Barta and Temple with polynomials for a quadratic potential in a disc

(a) A particle in the unit disc, with ψ = 0 on the boundary, has H = −∇² + V with V = −2r² (ħ²/2m = 1). E₀ is its lowest energy with angular momentum ℓ = 1. Enclose E₀.
(b) As in (a), with V = −8r².
(c) As in (a), with V = −12r².

Bounds are rounded outwards (lower ones down, upper ones up), the second level without V is rounded down, and energy variances are rounded up. Gaps and percentages come from the rounded numbers as printed.

(a) Writing ψ = re^(iθ)f(r) makes f a radial function in 4 dimensions, with ∇²f = f″ + 3f′/r and weight r³.

If f > 0 inside, Barta's inequality gives E₀ ≥ inf U, where U = Hf/f.

For f = (1 − r²)(1 − r²/2) = 1 − 3r²/2 + r⁴/2, Hf = 12 − 14r² + 3r⁴ − r⁶, and
  (2 − r²)(U − 12) = 8r² + 2r⁴ ≥ 0
so E₀ ≥ 12.

Without V the second level of this sector is j² > 49, with j the second zero of the Bessel function of order 1. As
  V + 2 = 2 − 2r² = 2(1 − r²) ≥ 0
H's second level is E₁ ≥ 49 − 2 = 47 = ρ. If E₁ ≥ ρ, then (H − E₀)(H − ρ) ≥ 0, so a state of mean energy η < ρ and variance σ² gives Temple's bounds η − σ²/(ρ − η) ≤ E₀ ≤ η.

For f = 1 − 7r²/4 + 11r⁴/12 − r⁶/6, (H − 14)f = r²/2 − 4r⁴/3 + r⁶/2 + r⁸/3. Averaging over the normalized measure, ⟨rⁿ⟩ = 4/(n + 4). Then
  ‖f‖² = ⟨1 − 7r²/2 + 235r⁴/48 − 85r⁶/24 + 205r⁸/144 − 11r¹⁰/36 + r¹²/36⟩ = 1 − 7/3 + 235/96 − 17/12 + 205/432 − 11/126 + 1/144 = 557/6048
  (f, (H − 14)f) = ⟨r²/2 − 53r⁴/24 + 79r⁶/24 − 133r⁸/72 + 7r¹⁰/72 + 2r¹²/9 − r¹⁴/18⟩ = 1/3 − 53/48 + 79/60 − 133/216 + 1/36 + 1/18 − 1/81 = 7/6480
  ‖(H − 14)f‖² = ⟨r⁴/4 − 4r⁶/3 + 41r⁸/18 − r¹⁰ − 23r¹²/36 + r¹⁴/3 + r¹⁶/9⟩ = 1/8 − 8/15 + 41/54 − 2/7 − 23/144 + 2/27 + 1/45 = 1/560
so η = 14 + (7/6480)/(557/6048) = 117068/8355 and σ² = (1/560)/(557/6048) − (98/8355)² < 0.0193. Thus E₀ ≥ 117068/8355 − 0.0193/(47 − 117068/8355) > 14.01114.

So 14.01114 ≤ E₀ ≤ 14.01173, a gap of 0.0040% of the kinetic energy (14.7). Numerically (uncertified) E₀ ≈ 14.011454. On the same scale the lower bounds 12.00000 and 14.01114 miss it by 14% and 0.0021%, and the upper by 0.0019%.

(b) For f = (1 − r²)(1 − r²/2) = 1 − 3r²/2 + r⁴/2, Hf = 12 − 20r² + 12r⁴ − 4r⁶, and
  (2 − r²)(U − 117/10) = 3/5 − 43r²/10 + 8r⁴ = 8(r² − 43/160)² + 71/3200 ≥ 0
so E₀ ≥ 117/10 = 11.7.

For f = (1 − r²)(1 − 8r²/15 + 2r⁴/75) = 1 − 23r²/15 + 14r⁴/25 − 2r⁶/75, Hf = 184/15 − 536r²/25 + 1016r⁴/75 − 112r⁶/25 + 16r⁸/75, and
  (1 − r)(1 + r)(75 − 40r² + 2r⁴)(U − 469/40) = 325/8 − 2077r²/8 + 10471r⁴/20 − 6251r⁶/20 + 16r⁸ = (r² − 3/8)²[(1 − r²)(5691/20 − 16r²) + 267/80] + 8(r² − 1/8)² + 81/5120 + 711r²/1280 ≥ 0
so E₀ ≥ 469/40 = 11.725.

As
  V + 8 = 8 − 8r² = 8(1 − r²) ≥ 0
H's second level is E₁ ≥ 49 − 8 = 41 = ρ.

For f = 1 − 3r²/2 + r⁴/2, (H − 12)f = −2r² + 6r⁴ − 4r⁶. Averaging over the normalized measure, ⟨rⁿ⟩ = 4/(n + 4). Then
  ‖f‖² = ⟨1 − 3r² + 13r⁴/4 − 3r⁶/2 + r⁸/4⟩ = 1 − 2 + 13/8 − 3/5 + 1/12 = 13/120
  (f, (H − 12)f) = ⟨−2r² + 9r⁴ − 14r⁶ + 9r⁸ − 2r¹⁰⟩ = −4/3 + 9/2 − 28/5 + 3 − 4/7 = −1/210
  ‖(H − 12)f‖² = ⟨4r⁴ − 24r⁶ + 52r⁸ − 48r¹⁰ + 16r¹²⟩ = 2 − 48/5 + 52/3 − 96/7 + 4 = 2/105
so η = 12 + (−1/210)/(13/120) = 1088/91 and σ² = (2/105)/(13/120) − (4/91)² = 1440/8281. Thus E₀ ≥ 1088/91 − (1440/8281)/(41 − 1088/91) = 10528/881 > 11.9500.

So 11.9500 ≤ E₀ ≤ 11.9561, a gap of 0.041% of the kinetic energy (14.7). Numerically (uncertified) E₀ ≈ 11.95338. On the same scale the lower bounds 11.7000, 11.7250 and 11.9500 miss it by 1.7%, 1.6% and 0.023%, and the upper by 0.019%.

(c) For f = (1 − r²)(1 − r²/2) = 1 − 3r²/2 + r⁴/2, Hf = 12 − 24r² + 18r⁴ − 6r⁶, and
  (2 − r²)(U − 159/16) = 33/8 − 225r²/16 + 12r⁴ = 12(r² − 75/128)² + 21/4096 ≥ 0
so E₀ ≥ 159/16 = 9.9375.

For f = (1 − r²)(1 − 2r²/5 − 3r⁴/50) = 1 − 7r²/5 + 17r⁴/50 + 3r⁶/50, Hf = 56/5 − 504r²/25 + 348r⁴/25 − 102r⁶/25 − 18r⁸/25, and
  (1 − r)(1 + r)(50 − 20r² − 3r⁴)(U − 61/6) = 155/3 − 889r²/3 + 3139r⁴/6 − 469r⁶/2 − 36r⁸ = (r² − 2/5)²[(1 − r²)(2993/10 + 36r²) + 1424/75] + 463/625 + 53r²/125 ≥ 0
so E₀ ≥ 61/6 > 10.1666.

As
  V + 12 = 12 − 12r² = 12(1 − r²) ≥ 0
H's second level is E₁ ≥ 49 − 12 = 37 = ρ.

For f = 1 − 3r²/2 + r⁴/2, (H − 11)f = 1 − 15r²/2 + 25r⁴/2 − 6r⁶. Averaging over the normalized measure, ⟨rⁿ⟩ = 4/(n + 4). Then
  ‖f‖² = ⟨1 − 3r² + 13r⁴/4 − 3r⁶/2 + r⁸/4⟩ = 1 − 2 + 13/8 − 3/5 + 1/12 = 13/120
  (f, (H − 11)f) = ⟨1 − 9r² + 97r⁴/4 − 57r⁶/2 + 61r⁸/4 − 3r¹⁰⟩ = 1 − 6 + 97/8 − 57/5 + 61/12 − 6/7 = −41/840
  ‖(H − 11)f‖² = ⟨1 − 15r² + 325r⁴/4 − 399r⁶/2 + 985r⁸/4 − 150r¹⁰ + 36r¹²⟩ = 1 − 10 + 325/8 − 399/5 + 985/12 − 300/7 + 9 = 43/840
so η = 11 + (−41/840)/(13/120) = 960/91 and σ² = (43/840)/(13/120) − (41/91)² = 2232/8281. Thus E₀ ≥ 960/91 − (2232/8281)/(37 − 960/91) = 25368/2407 > 10.5392.

So 10.5392 ≤ E₀ ≤ 10.5495, a gap of 0.070% of the kinetic energy (14.8). Numerically (uncertified) E₀ ≈ 10.54225. On the same scale the lower bounds 9.9375, 10.1666 and 10.5392 miss it by 4.1%, 2.5% and 0.021%, and the upper by 0.049%.